Band bottom of a tetragonal array of antidots with space group P4̄2m

A particle in the infinite continuum has H = −∇²/(4π²) + V. The cell is spanned by perpendicular vectors of lengths 1, 1 and 1.5. With centres in fractional coordinates, V = 2 in balls of radius 0.22 centred at (0.2, 0.2, 0.8), (0.2, 0.8, 0.2), (0.8, 0.2, 0.2) and (0.8, 0.8, 0.8); and V = 0 elsewhere. Bound its least energy E₀.

Bounds are rounded outwards (lower ones down, upper ones up), and each term in a sum's upper bound is rounded up. Percentage widths come from the printed numbers.

The balls fill f = 4×(4π/3)×0.22³/1.5 ≈ 0.1189393 of the cell. So ⟨V⟩ ≈ 0.237879, its variance is σ² ≈ 0.41917, and 0 ≤ E₀ ≤ 0.2379. Wave vectors are listed in the reciprocal basis, so exp(2πi G·r) is periodic for integers G = (h, j, l), and |G|² = h² + j² + (4/9)l². The ground state is periodic, and every wave but the constant has kinetic energy t = |G|² ≥ 4/9. Temple's bound is ⟨V⟩ − σ²/(4/9 − ⟨V⟩) ≥ −1.80, no better than min V. Capping all those t at 4/9 lowers H to 4/9 + V minus 4/9 times the projector on the constant. So E is a lower bound if 4/9 + V − E is positive, with harmonic mean at least 4/9. At E = 0.044 that mean is 1/(0.1189393/(4/9 + 1.956) + 0.8810607/(4/9 − 0.044)) ≈ 0.44449.

The Fourier coefficients are V(G) = V f F S, where F = 3(sin x − x cos x)/x³ at x = 2π|G| × radius, and S is the mean of exp(−2πi G·r) over the centres. Let w sum |V(G)|² over a set of equivalent G, so that by Parseval the w total σ². Off the constant, H ≥ t, so by the Schur complement any E below 4/9 with Σ w/(t − E) ≤ ⟨V⟩ − E is a lower bound. Try E = 0.0629, with F and w calculated from unrounded values:

G | count | t | x | F | S | w | w/(t − 0.0629) ≤
(0, 0, 1) | 2 | 4/9 | 0.92 | 0.918 | 0.309 | 0.0090996 | 0.02385
(1, 0, 0) | 4 | 1 | 1.38 | 0.822 | 0.309 | 0.014587 | 0.01557
(1, 0, 1) | 8 | 13/9 | 1.66 | 0.750 | 0.095 | 0.0023211 | 0.00169
(0, 0, 2) | 2 | 16/9 | 1.84 | 0.699 | −0.809 | 0.0361945 | 0.02111
(1, 1, 0) | 4 | 2 | 1.95 | 0.666 | 0.095 | 0.00091677 | 0.00048
(1, 1, 1) | 8 | 22/9 | 2.16 | 0.604 | 0.030 − 0.860i | 0.122536 | 0.05146
(1, 0, 2) | 8 | 25/9 | 2.30 | 0.561 | −0.25 | 0.0088895 | 0.00328
(1, 1, 2) | 8 | 34/9 | 2.69 | 0.441 | −0.077 − 0.532i | 0.0254459 | 0.00685

The remaining 0.1992, or 48% of σ², has t ≥ 4 and adds at most 0.05060. The total, 0.17489, is under ⟨V⟩ − E ≥ 0.17497, so E₀ ≥ 0.0629, which beats 0.044.

Now keep all waves below t = Λ, and write [g] for a function's matrix in them. Schur's bound subtracts ([V²] − [V]²)/(Λ − E) from [V]. Capping the kinetic energy at Λ replaces [V] by [1/(Λ + V − E)]⁻¹ − Λ + E, since a positive g is at least [1/g]⁻¹. Either way, E is a lower bound if t plus that matrix has no eigenvalue below E.

waves | Λ | Ritz (upper) | Schur | capped | width/(⟨V⟩ − E₀) | time
1 | 4/9 | 0.24 | −0.32 | 0.04 | 217% | 2 ms
17 | 2 | 0.184 | 0.051 | 0.114 | 76% | 4 ms
45 | 4 | 0.154 | 0.129 | 0.134 | 22% | 6 ms
145 | 76/9 | 0.1470 | 0.1400 | 0.1410 | 6.5% | 45 ms
375 | 16 | 0.1465 | 0.1433 | 0.1436 | 3.1% | 0.5 s
1009 | 265/9 | 0.1457 | 0.1445 | 0.1446 | 1.2% | 9.5 s

So 0.1446 ≤ E₀ ≤ 0.1457. The table's percentages take ⟨V⟩ − E₀ as 0.092179. From 145 waves on, the width falls about as Λ^−1.4. The Ritz state has kinetic energy 0.059, and 4.3% of its weight in the balls, which fill 12%.

Second-order perturbation theory has Σw/t ≈ 0.0204741 + 0.0145870 + 0.0016069 + 0.0203594 + 0.0004584 + 0.0501284 + 0.0032002 + 0.0067357, plus at most 0.04980. Its energy, in [0.0705, 0.1204], is provably too low.

At other strengths:

V scaled by | ⟨V⟩ | capped, one wave | E₀ from 375 waves
−1 | −0.2379 | −1.6208 | [−0.467, −0.454]
0.25 | 0.0595 | 0.0288 | [0.05145, 0.05176]
1 | 0.2379 | 0.0440 | [0.1436, 0.1465]
4 | 0.9515 | 0.0503 | [0.253, 0.268]